Closed-walk bounds for the Γ-matrix Kitaev model on a bond-depleted simple cubic lattice, K = (1, 1, 1, 1)

Spins 3/2, each with five anticommuting Hermitian matrices Γ that square to 1, sit on an infinite simple cubic lattice with 1/3 of its bonds removed. Its 3D cell has three sites (A1, A2, B), and A1(1,0,0) is A1 shifted by (1,0,0) cells. Each cell's six bonds form four symmetry classes:
class 1, K₁ = 1: A1–A1(1,0,0), A2–A2(1,0,0) (making chains)
class 2, K₂ = 1: A1–B(0,0,−1), A2–B (making three-site paths)
class 3, K₃ = 1: A1–A2(0,−1,0) (making dimers)
class 4, K₄ = 1: A1–A2 (making dimers)
A site uses a different Γ for each of its bonds in H = Σ K ΓᵢΓⱼ. Bound the ground-state energy per site, e, without assuming a flux sector.

Bounds are rounded outwards (lower ones down, upper ones up), and any percentage after “over” down. Gaps come from the printed bounds.

Kitaev's mapping turns H into free Majorana fermions with conserved bond signs uᵢⱼ = −uⱼᵢ = ±1. For the best signs, e = −⟨|ε|⟩/2, averaged over the eigenvalues ε of Mᵢⱼ = iKuᵢⱼ. Row sums show |ε| ≤ 5. The moments μₙ = ⟨εⁿ⟩ count closed walks, and odd loops cancel against their reverses. Let w₁, w₂, w₃, w₄, w₅, w₆ be the mean product of iu around these loops, from −1 (π flux) to 1:
w₁: A1–A1(1,0,0)–A2(1,−1,0)–A2(0,−1,0), one square a cell
w₂: A1–A2–A2(1,0,0)–A1(1,0,0), one square a cell
w₃: A1–A2–A2(1,0,0)–A1(1,0,0)–A2(1,−1,0)–A2(0,−1,0), two hexagons a cell
w₄: A1–A1(1,0,0)–A1(2,0,0)–A2(2,−1,0)–A2(1,−1,0)–A2(0,−1,0), one hexagon a cell
w₅: A1–A2–A2(1,0,0)–A2(2,0,0)–A1(2,0,0)–A1(1,0,0), one hexagon a cell
w₆: A1–A1(1,0,0)–B(1,0,−1)–A2(1,0,−1)–A2(0,0,−1)–B(0,0,−1), one hexagon a cell
With ΣK² = 5 at A1 and 2 at B,
  μ₂ = 4
  μ₄ = 32 + (8/3)w₁ + (8/3)w₂
  μ₆ = 312 + 64w₁ + 64w₂ + 8w₃ + 4w₄ + 4w₅ + 4w₆
  μ₈ = 10024/3 + (3392/3)w₁ + (3392/3)w₂ + (800/3)w₃ + (400/3)w₄ + (400/3)w₅ + 96w₆ + (448/3)v
where −1 ≤ v ≤ 1 averages the 24 further loops a cell that 8 steps can trace.

Cauchy–Schwarz gives e ≥ −√μ₂/2 ≥ −1.0000. An even polynomial that touches t = |ε| from above at 3/2 and 3 uses more:
  8019 + 6075t² − 432t⁴ + 16t⁶ − 13122t = (2t − 3)²(t − 3)²(99 + 36t + 4t²) ≥ 0.
Averaging gives 13122⟨|ε|⟩ ≤ 23487 − 128w₁ − 128w₂ + 128w₃ + 64w₄ + 64w₅ + 64w₆, which is at most 24063, at w₁ = −1, w₂ = −1, w₃ = 1, w₄ = 1, w₅ = 1 and w₆ = 1. So e ≥ −8021/8748 > −0.9169.

For a trial sector, take u = 1 along each bond as listed, but −1 on A2–A2(1,0,0), A1(0,0,1)–A1(1,0,1) and A1(0,0,1)–A2(0,0,1), repeated by (1,0,0), (0,1,2) and (0,1,0). Then w₁ = −1, w₂ = −1, w₃ = 1, w₄ = 1, w₅ = 1 and w₆ = 1, and this sector has μ₄ = 80/3 and μ₆ = 204. Hölder's inequality gives e ≤ −√(μ₂³/μ₄)/2 ≤ −0.7745, and polynomials under |ε| of degree 8 and 32 give −0.8331 and −0.8847. An uncertified band sum is −0.8856.

Any even polynomial above |ε| on [0, 5] bounds e from below once every loop is given its worst flux. A linear program picks one of each degree, and Sturm's theorem checks it. An entry keeps the bound of an earlier polynomial, of the same or a lower degree, where that is higher. The last two columns describe the uncertified optimum, and like the gap they use the loop relations.
degree | loop types | e ≥ | with loop relations | relative gap to −0.8847 | touches at t | w₁, w₂, w₃, w₄
2 | 0 | −1.0000 | −1.0000 | 13% | 2.0 | –
4 | 2 | −0.9714 | −0.9714 | 9.8% | 1.9, 5.0 | −1, −1
6 | 6 | −0.9111 | −0.9111 | 3.0% | 1.2, 3.0 | −0.78, −0.78, 1, 1
8 | 18 | −0.9105 | −0.9053 | 2.3% | 1.1, 2.8, 5.0 | −1, −1, 1, 1
10 | 73 | −0.9096 | −0.8942 | 1.1% | 0.9, 2.5, 3.4 | −0.91, −0.91, 1, 1
Loops of types 1 and 2 merge into one of type 3, whose sign is their product. That relation requires −w₁ + w₂ + w₃ ≤ 1. Without the relations, the optimum at degree 8 has w₁ = −1, w₂ = −0.82 and w₃ = 1, which makes the left side 1.18.

The best lower bound is the table's entry for degree 10 with loop relations, from a separate polynomial that isn't printed. So −0.8942 ≤ e ≤ −0.8847. At degree 10 with the loop relations, w₁ ≥ 0.04 would force e ≥ −0.8845, so over 48% of those squares have π flux; and w₂ ≥ 0.04 would force e ≥ −0.8845, so over 48% of those squares have π flux; and w₃ ≤ −0.09 would force e ≥ −0.8845, so over 45% of those hexagons have zero flux. The 0.0095 between the bounds is too wide for this energy argument to fix the sign of w₁, w₂ or w₃. Only w₁, w₂ and w₃ were tested in this way.